Bounds on the lowest ²Σ⁺ and ⁴Σ⁺ levels of BLiH⁶⁺ (line, R = 1.5 bohr)

Three electrons move in the continuum around fixed nuclei: B, Li and H lie on a line in that order, with spacing R, where R = 1.5. In atomic units Ĥ = h₁ + h₂ + h₃ + 1/r₁₂ + 1/r₁₃ + 1/r₂₃, with h = −∇²/2 − 5/r_B − 3/r_Li − 1/r_H. Energies omit the nuclear repulsion, 3/1.5 + 15/1.5 + 5/3 ≈ 13.667. The point group is C∞v, of whose rotations about the z axis only multiples of 45° are used to sort the states. In each of the sectors ²Σ⁺ (totally symmetric) and ⁴Σ⁺, the levels are E₀ ≤ E₁ ≤ …, with each multiplet counted once. Enclose E₀.

Bounds are rounded outwards (lower ones and ρ down, upper ones up). Percentage gaps come from the printed numbers.

The simplest bound unites the centres. With the hydrogen-like g_A = −∇²/2 − 9/r_A, h = (5/9)g_B + (1/3)g_Li + (1/9)g_H, so dropping the repulsion and filling each g's shells gives at least −91.125 for doublets (1s² 2s) and −60.75 for quartets (1s 2s 2p). The states of h below −2.26 are counted by the eigenvalues above 1 of its Birman–Schwinger kernel. Expanding that in 1950 Sturmians, with a bound on the rest, shows that eigenvalue number 24 is at most 0.966, so there are only 23: 9×σ + 5×π + 2×δ. Gaussian orbitals |i⟩ approximate those, and 4×σ + 2×π more allow for correlation. Bounds on their residuals prove h ≥ Σ eᵢ|i⟩⟨i| − 2.26(1 − P), where P projects on all 31. These are the main ones used below, with their radius about the centre of charge, their mean inverse distance from each kind of centre (which shows where they sit) and their e:

orbital | √⟨r²⟩ | ⟨1/r_B⟩ | ⟨1/r_Li⟩ | ⟨1/r_H⟩ | e
1σ | 0.893 | 4.99 | 0.67 | 0.33 | −14.846
2σ | 0.812 | 0.75 | 2.93 | 0.63 | −8.578
3σ | 0.997 | 1.30 | 1.25 | 0.50 | −5.522
1π | 1.19 | 1.23 | 0.73 | 0.37 | −5.413
4σ | 1.6 | 1.31 | 0.50 | 0.29 | −4.847
5σ | 1.9 | 0.48 | 0.99 | 1.06 | −4.085
6σ | 2.0 | 0.64 | 0.65 | 0.82 | −3.230
1δ | 1.8 | 0.65 | 0.59 | 0.36 | −3.228

Without repulsion a configuration has its bare energy, the sum of its e. Bazley's projection restores part of the repulsion: by Cauchy–Schwarz, 1/r₁₂ is at least the operator that is (Q r₁₂ Q)⁻¹ on a set Q of orbital pairs and 0 elsewhere. One use of it is to split Ĥ into pairs, as half the sum of hᵢ + hⱼ + 2/rᵢⱼ. Each term is then above −22.019 (³Σ⁺) as a triplet and −24.523 (¹Σ⁺) as a singlet. That gives (3/4)(−22.019 − 24.523) ≥ −34.907 for doublets, which have on average 3/2 pairs of each kind, and (3/2)(−22.019) ≥ −33.029 for quartets, whose three pairs are all triplets. With the three projected repulsions kept together, a state with an electron outside P is only known to lie above the other two electrons' bound plus that electron's −2.26. That is a ceiling on the bounds, at −27.022 − 2.26 = −29.282 for doublets and −22.712 − 2.26 = −24.972 for quartets. With all pairs in Q, the sectors with the lowest bounds are:

sector | lowest configuration | bare | configurations | E₀ ≥
²Σ⁺ | (1σ)² 2σ | −14.846 − 14.846 − 8.578 = −38.270 | 1515 | −34.185
²Π | (1σ)² 1π | −14.846 − 14.846 − 5.413 = −35.105 | 1946 | −30.547
²Δ | (1σ)² 1δ | −14.846 − 14.846 − 3.228 = −32.920 | 1181 | ceiling
⁴Σ⁺ | 1σ 2σ 3σ | −14.846 − 8.578 − 5.522 = −28.946 | 614 | −26.426
⁴Π | 1σ 2σ 1π | −14.846 − 8.578 − 5.413 = −28.837 | 903 | −26.417
⁴Δ | 1σ 2σ 1δ | −14.846 − 8.578 − 3.228 = −26.652 | 529 | ceiling
⁴Σ⁻ | 1σ (1π)² | −14.846 − 5.413 − 5.413 = −25.672 | 445 | ceiling

The next bare energies in ²Σ⁺ are (1σ)² 3σ at −35.214, (1σ)² 4σ at −34.539 and (1σ)² 5σ at −33.777. The next bare energies in ⁴Σ⁺ are 1σ 2σ 4σ at −28.271, 1σ 2σ 5σ at −27.509 and 1σ 2σ 6σ at −26.654. With Q limited to pairs of the lowest orbitals (18 s in all), the ceiling and the first two levels' bounds are:

orbitals | ²Σ⁺ ceiling | E₀ ≥ | E₁ ≥ | ⁴Σ⁺ ceiling | E₀ ≥ | E₁ ≥
2 | −29.666 | −34.641 | −32.929 | −25.015 | −28.278 | −27.603
3 | −29.631 | −34.572 | −32.219 | −24.995 | −27.583 | −26.821
5 | −29.627 | −34.568 | −32.215 | −24.995 | −27.583 | −26.821
7 | −29.587 | −34.520 | −31.065 | −24.989 | −26.584 | −26.189
12 | −29.572 | −34.499 | −31.022 | −24.986 | −26.561 | −26.182
23 | −29.558 | −34.482 | −31.003 | −24.984 | −26.532 | −26.146
27 | −29.476 | −34.380 | −30.862 | −24.976 | −26.451 | −26.121
31 | −29.282 | −34.185 | −30.656 | −24.972 | −26.426 | −26.074

For a normalized ψ of K symmetrized correlated Gaussians, λ = ⟨Ĥ⟩ is an upper bound and r = (Ĥ − λ)ψ is the residual. If λ < ρ ≤ E₁, then (Ĥ − E₀)(Ĥ − ρ) ≥ 0, which gives Temple's E₀ ≥ λ − ‖r‖²/(ρ − λ). Even with half its kinetic energy, h is certified to stay above −32. So with T the electrons' kinetic energy and any s > 0, Ĥ + c ≥ (T + s)/2 for c = 96 + s/2. Dividing the product by Ĥ + c discounts the residual's short wavelengths, and gives the weighted bound E₀ ≥ λ − μ(ρ + c)/(ρ − λ) for a certified μ ≥ 2⟨r|(T + s)⁻¹|r⟩. Both norms are rounded up far enough to cover the rounding of λ.

²Σ⁺ has ρ = −30.66, s = 20 and c = 106:

K | λ | ‖r‖² | μ | Temple's bound | weighted bound | seconds
4 | −33.473 | 231 | 0.641 | −115.6 | −50.641 | 0.1
8 | −33.760 | 170 | 0.213 | −88.6 | −38.937 | 0.2
16 | −33.841 | 106 | 0.0614 | −67.2 | −35.296 | 0.6
32 | −33.865 | 51.4 | 0.0144 | −50.0 | −34.204 | 1.8
64 | −33.8715 | 26.4 | 0.00306 | −42.10 | −33.9433 | 6.8
128 | −33.8727 | 13.3 | 0.000595 | −38.02 | −33.8867 | 24
256 | −33.87295 | 6.40 | 9.67×10⁻⁵ | −35.87 | −33.87522 | 99

In the last row ρ − λ = 3.21295, so the weighted bound subtracts 9.67×10⁻⁵·75.34/3.21295 ≤ 0.00227.

⁴Σ⁺ has ρ = −26.074, s = 20 and c = 106:

K | λ | ‖r‖² | μ | Temple's bound | weighted bound | seconds
4 | −25.885 | 161 | 0.460 | no bound | no bound | 0.1
8 | −26.095 | 112 | 0.157 | −5359.5 | −623.637 | 0.3
16 | −26.232 | 93.9 | 0.160 | −620.6 | −107.170 | 0.8
32 | −26.331 | 70.0 | 0.0739 | −298.8 | −49.314 | 2.0
64 | −26.363 | 42.1 | 0.0200 | −172.1 | −31.895 | 7.3
128 | −26.372 | 21.9 | 0.00454 | −99.9 | −27.590 | 25
256 | −26.374 | 11.2 | 0.000943 | −63.8 | −26.626 | 98

In the last row ρ − λ = 0.300, so the weighted bound subtracts 0.000943·79.926/0.300 ≤ 0.252.

Here are the lower bounds together. In brackets is each one's gap to the best upper bound, relative to the ionization energy (the ion's ground energy, from a separate trial function, less this level's upper bound: −26.723 + 33.872 = 7.149 for ²Σ⁺) and the mean electron repulsion (2.416 for ⁴Σ⁺).

method | ²Σ⁺ | ⁴Σ⁺
united centres | −91.125 (801%) | −60.75 (1423%)
bare | −38.270 (62%) | −28.946 (106%)
pairs | −34.907 (14%) | −33.029 (275%)
Bazley, 31 orbitals | −34.185 (4.4%) | −26.426 (2.2%)
Temple | −35.87 (28%) | −63.8 (1549%)
weighted | −33.87522 (0.032%) | −26.626 (10%)
E₀ ∈ | [−33.87522, −33.87295] | [−26.426, −26.374]

⁴Σ⁺ − ²Σ⁺ is in [7.44695, 7.50122], and the first row whose bound on ⁴Σ⁺ proves that order is "bare". Adding at least 13.666 for the centres puts ²Σ⁺ above −20.210, at least 6.262 above separated ground-state B³⁺ + Li²⁺ + H⁺ (at most −(5 − 5/16)² − 9/2 ≤ −26.472, by a screened 1s² trial function). Adding at least 13.666 for the centres puts ⁴Σ⁺ above −12.760, at least 4.740 above separated ground-state B⁴⁺ + Li²⁺ + H (−25/2 − 9/2 − 1/2 = −17.5). The lowest doublet is ²Σ⁺, as the same methods give ²Π ≥ −30.547 and at least −29.282 in every other sector. With only ⁴Π ≥ −26.417 from Bazley's projection, this does not prove ⁴Σ⁺ to be the lowest quartet. The last trial functions have these means, which are not bounds (Σ runs over the electrons or their pairs, and equivalent centres are averaged):

state | kinetic energy | r₁₂ | Σ1/rᵢⱼ | Σ1/r_B | Σ1/r_Li | Σ1/r_H
²Σ⁺ | 26.640 | 1.20 | 4.193 | 10.064 | 4.354 | 1.323
⁴Σ⁺ | 20.819 | 1.46 | 2.416 | 6.829 | 4.647 | 1.525